The order of the low levels of BeLiHe⁷⁺ (isosceles triangle with apex angle 90°, R = 0.8 bohr)

Two electrons move in the continuum around fixed nuclei: Be and Li are each a distance R from He, at an angle of 90°, where R = 0.8. In atomic units Ĥ = h₁ + h₂ + 1/r₁₂, with h = −∇²/2 − 4/r_Be − 2/r_He − 3/r_Li. Energies omit the nuclear repulsion, 6/0.8 + 8/0.8 + 12/1.131 ≈ 28.11. The point group is Cs, with Be at (0.52, 0, 0), He at (−0.17, −0.41, 0) and Li at (−0.58, 0.27, 0). Levels are numbered 1¹A′, 2¹A′, … in each sector. How much of their order can be proved?

Bounds are rounded outwards (lower ones down, upper ones up). Gaps come from the printed numbers.

The states of h below −3.21 are counted by the eigenvalues above 1 of its Birman–Schwinger kernel. Expanding that in 1518 Sturmians, with a bound on the rest, shows that eigenvalue number 14 is at most 0.962, so there are only 13: 9×a′ + 4×a″. Gaussian orbitals |i⟩ approximate those, and 9×a′ + 3×a″ more allow for correlation. Bounds on their residuals prove h ≥ Σ eᵢ|i⟩⟨i| − 3.21(1 − P), where P projects on all 25. These are the main ones used below, with their radius about the centre of charge, their mean inverse distance from each kind of centre (which shows where they sit) and their e:

orbital | √⟨r²⟩ | ⟨1/r_Be⟩ | ⟨1/r_He⟩ | ⟨1/r_Li⟩ | e
1a′ | 0.606 | 3.58 | 1.52 | 1.09 | −13.514
2a′ | 0.732 | 1.54 | 1.55 | 2.67 | −10.569
3a′ | 0.821 | 1.26 | 2.20 | 1.51 | −7.852
1a″ | 0.964 | 1.20 | 1.16 | 1.02 | −6.480
4a′ | 1.1 | 1.28 | 1.07 | 1.25 | −5.594
5a′ | 1.3 | 1.15 | 0.82 | 0.83 | −5.211

Without repulsion a configuration has its bare energy, the sum of its e. A state with an electron outside P is only known to lie above −13.514 − 3.21 = −16.724, a ceiling on every bound from these orbitals. Bazley's projection restores part of the repulsion: by Cauchy–Schwarz, 1/r₁₂ is at least the operator that is (Q r₁₂ Q)⁻¹ on a set Q of configurations and 0 elsewhere, so that replacement lowers every level. Here Q holds all 625 products, and the true Ĥ in the same space gives upper bounds (17 s). Each gap is relative to the level's distance below the one-electron ion at −13.504.

level | leading configuration (uncertified) | its bare energy | lower | upper | gap
1¹A′ | (1a′)² 94% | −13.514 − 13.514 = −27.028 | −25.137 | −24.989 | 1.3%
1³A′ | 1a′ 2a′ over 99% | −13.514 − 10.569 = −24.083 | −23.089 | −23.063 | 0.27%
2¹A′ | 1a′ 2a′ 93% | −13.514 − 10.569 = −24.083 | −22.595 | −22.458 | 1.5%
2³A′ | 1a′ 3a′ over 99% | −13.514 − 7.852 = −21.366 | −20.302 | −20.271 | 0.46%
3¹A′ | 1a′ 3a′ 93% | −13.514 − 7.852 = −21.366 | −20.091 | −20.009 | 1.3%
4¹A′ | (2a′)² 92% | −10.569 − 10.569 = −21.138 | −19.596 | −19.477 | 2.0%
1³A″ | 1a′ 1a″ 99% | −13.514 − 6.480 = −19.994 | −18.976 | −18.946 | 0.55%
1¹A″ | 1a′ 1a″ 97% | −13.514 − 6.480 = −19.994 | −18.842 | −18.780 | 1.2%
3³A′ | 1a′ 4a′ 95% | −13.514 − 5.594 = −19.108 | −18.120 | −18.076 | 0.96%
5¹A′ | 1a′ 4a′ 83% | −13.514 − 5.594 = −19.108 | −17.970 | −17.871 | 2.3%
4³A′ | 1a′ 5a′ 96% | −13.514 − 5.211 = −18.725 | −17.877 | −17.841 | 0.83%

The same calculation puts every other level at −17.780 or above, so exactly 6·1 + 5·3 = 21 states lie lower, counting each level's spin and spatial degeneracy. The proved order is 1¹A′ < 1³A′ < 2¹A′ < 2³A′ < 3¹A′ < 4¹A′ < 1³A″ < 1¹A″ < 3³A′ < {5¹A′, 4³A′}, with overlapping enclosures in braces.

Separate Temple–Lehmann bounds with correlated Gaussians narrow 1¹A′ to [−24.997354, −24.997006], 1³A′ to [−23.064959, −23.064641], 2¹A′ to [−22.4720, −22.4672], 3¹A′ to [−20.033, −20.016], 4¹A′ to [−19.505, −19.485] and 1³A″ to [−18.95138, −18.94937].

Where one configuration makes up at least half of both a triplet and a singlet of the same symmetry, the best of these enclosures test Hund's rule. The means are those of the pure configuration in each spin:

configuration | levels | ⟨r₁₂⟩ | ⟨1/r₁₂⟩ | singlet − triplet | lower level
1a′ 2a′ | 1³A′, 2¹A′ | 1.10, 0.877 | 1.02, 1.62 | [0.592641, 0.597759] | triplet
1a′ 3a′ | 2³A′, 3¹A′ | 1.04, 0.928 | 1.10, 1.42 | [0.238, 0.286] | triplet
1a′ 1a″ | 1³A″, 1¹A″ | 1.09, 0.991 | 1.07, 1.29 | [0.10737, 0.17138] | triplet
1a′ 4a′ | 3³A′, 5¹A′ | 1.15, 1.08 | 1.06, 1.32 | [0.106, 0.249] | triplet